Adding strictly correlated electrons to 7 sites of a diamond lattice

A finite lattice model has any number of electrons, at most one per site. With coordinates in units of 1/√3, the sites are A (1,1,0), B (0,0,1), C (1,3,2), D (2,0,3), E (0,2,3), F (1,1,4), G (0,0,5). The Coulomb pair energy 100/r is rounded to w = 100, 61, 52, 43, 40, 33 at squared distances r² = 1, 8/3, 11/3, 16/3, 19/3, 9. For 0 ≤ x ≤ 0.6 the mean occupations are ρ = A 0.2 + x, B 0.7, C x, D 0.4 + x, E 0.5, F 0.7, G 0.6. A plan is a mixture of configurations (lists of occupied sites) with these means, and V(x) is the least mean repulsion of any plan.

The pair energies are
    B  C  D   E   F   G
A 100 61 52  52  43  33
B     52 61  61  52  43
C        52 100  61  40
D            61 100  61
E               100  61
F                   100

Lower bounds. For a potential u on the sites, let c be the least of repulsion minus summed u over the 128 configurations. Averaging over a plan gives V(x) ≥ c + Σ u_i ρ_i(x), a line of slope u_A + u_C + u_D. Each u below is optimal at the stated x, and a configuration that attains c is in brackets.
1. At x = 0, u = (137, 156, 126, 174, 174, 204, 156) has c = 320 − 641 = −321 (ADEG) and Σuρ = 529.6 + 437x, so V ≥ 208.6 + 437x.
2. At x = 0.6, u = (256, 275, 263, 293, 311, 341, 244) has c = 634 − 1428 = −794 (ABCDF) and Σuρ = 901.5 + 812x, so V ≥ 107.5 + 812x.
3. Lines 1 and 2 cross at x ≈ 0.27, where u = (188, 216, 165, 222, 222, 279, 192) has c = 371 − 875 = −504 (ABFG) and Σuρ = 699.1 + 575x, so V ≥ 195.1 + 575x.
4. Lines 1 and 3 cross at x ≈ 0.10, where u = (137, 165, 153, 201, 201, 249, 183) has c = 320 − 722 = −402 (ADEG) and Σuρ = 607.9 + 491x, so V ≥ 205.9 + 491x.
5. Lines 2 and 3 cross at x ≈ 0.37, where u = (237, 265, 214, 274, 271, 331, 244) has c = 585 − 1291 = −706 (ABCFG) and Σuρ = 856.1 + 725x, so V ≥ 150.1 + 725x.
6. Lines 3 and 4 cross at x ≈ 0.13, where u = (176, 204, 153, 222, 222, 291, 204) has c = 371 − 875 = −504 (ABFG) and Σuρ = 703.9 + 551x, so V ≥ 199.9 + 551x.
7. Lines 2 and 5 cross at x ≈ 0.49, where u = (246, 265, 223, 283, 272, 332, 244) has c = 585 − 1310 = −725 (ABCFG) and Σuρ = 862.7 + 752x, so V ≥ 137.7 + 752x.
8. Lines 5 and 7 cross at x ≈ 0.46, where u = (238, 265, 215, 275, 272, 332, 244) has c = 585 − 1294 = −709 (ABCFG) and Σuρ = 857.9 + 728x, so V ≥ 148.9 + 728x.
9. Lines 2 and 7 cross at x ≈ 0.50, where u = (255, 274, 262, 292, 311, 341, 244) has c = 585 − 1376 = −791 (ABCFG) and Σuρ = 900.2 + 809x, so V ≥ 109.2 + 809x.

Upper bounds. At both ends, and wherever the highest line changes, a plan attains it:
x = 0: 0.3 BEF + 0.2 BFG + 0.1 ADEG + 0.1 AFG + 0.1 BDF + 0.1 BDG + 0.1 DEG costs 0.3·213 + 0.2·195 + 0.1·320 + 0.1·176 + 0.1·213 + 0.1·165 + 0.1·183 = 208.6.
Lines 1 and 4, x = 2.7/54 = 0.05: 0.3 BFG + 0.25 ADEG + 0.2 BEF + 0.15 BDF + 0.05 BCF + 0.05 DEG costs 0.3·195 + 0.25·320 + 0.2·213 + 0.15·213 + 0.05·165 + 0.05·183 = 230.45.
Lines 4 and 6, x = 6/60 = 0.1: 0.3 ADEG + 0.2 BDF + 0.2 BEF + 0.2 BFG + 0.1 BCFG costs 0.3·320 + 0.2·213 + 0.2·213 + 0.2·195 + 0.1·348 = 255.
Lines 6 and 3, x = 4.8/24 = 0.2: 0.3 ADEG + 0.2 BCFG + 0.2 BDF + 0.1 ABFG + 0.1 BDEF + 0.1 BEF costs 0.3·320 + 0.2·348 + 0.2·213 + 0.1·371 + 0.1·435 + 0.1·213 = 310.1.
Lines 3 and 5, x = 45/150 = 0.3: 0.3 ADEG + 0.2 ABFG + 0.2 BCDF + 0.2 BDEF + 0.1 BCFG costs 0.3·320 + 0.2·371 + 0.2·378 + 0.2·435 + 0.1·348 = 367.6.
Lines 5 and 8, x = 1.2/3 = 0.4: 0.3 ADEG + 0.2 ABCFG + 0.2 BCDF + 0.2 BDEF + 0.1 ABDFG costs 0.3·320 + 0.2·585 + 0.2·378 + 0.2·435 + 0.1·645 = 440.1.
Lines 8 and 7, x = 11.2/24 = 7/15: 0.2 ABDEG + 0.2 ADEF + 0.2 BCDF + 2/15 ABCFG + 2/15 BCDFG + 0.1 ADEG + 1/30 ABDFG costs 0.2·585 + 0.2·408 + 0.2·378 + (2/15)·585 + (2/15)·622 + 0.1·320 + (1/30)·645 = 14659/30.
Lines 7 and 9, x = 28.5/57 = 0.5: 0.3 ABDEG + 0.2 ADEF + 0.2 BCDF + 0.1 ABCFG + 0.1 ACDFG + 0.1 BCDFG costs 0.3·585 + 0.2·408 + 0.2·378 + 0.1·585 + 0.1·603 + 0.1·622 = 513.7.
Lines 9 and 2, x = 1.7/3 = 17/30: 4/15 ACDFG + 7/30 ABDEG + 0.2 ABDEF + 0.2 BCDF + 1/30 ABCFG + 1/30 ACDEG + 1/30 BCDEG costs (4/15)·603 + (7/30)·585 + 0.2·682 + 0.2·378 + (1/30)·585 + (1/30)·573 + (1/30)·592 = 17029/30.
x = 0.6: 0.3 ACDFG + 0.2 ABDEF + 0.2 ABDEG + 0.1 ABCDF + 0.1 BCDEG + 0.1 BCDF costs 0.3·603 + 0.2·682 + 0.2·585 + 0.1·634 + 0.1·592 + 0.1·378 = 594.7.
Mixing neighbouring plans attains it in between, so V is exact throughout. Its greatest sag below its end-to-end chord is 34.05, and relative to that the largest gap was 70% with 2 lines, 31% with 3 or 4, 5.0% with 5, 2.4% with 6 and 0.56% with 7 or 8.

At a kink two potentials are optimal, so their difference stops a combination of counts n from fluctuating:
x | slope | in every optimal plan
0.05 | 437 → 491 | 5n(F) + 3n(CDEG) + n(B) = 9, and also n(BCDEFG) = 3
0.1 | 491 → 551 | 14n(F) + 13n(AB) + 7n(DEG) = 34, and also n(AB) = 1
0.2 | 551 → 575 | n(ABC) − n(FG) = 0
0.3 | 575 → 725 | 52n(DFG) + 49n(ABCE) = 202
0.4 | 725 → 728 | n(ACDEF) = 3
7/15 | 728 → 752 | n(ACD) = 2
0.5 | 752 → 809 | 13n(CE) + 3n(ABDF) = 22
17/30 | 809 → 812 | n(ABCD) = 3
For any bias b between 575 and 725, V(x) − bx is least at x = 0.3. Of the slope's overall rise of 375, the kink where the total number is sharp carries 150 at x = 0.3 (four electrons).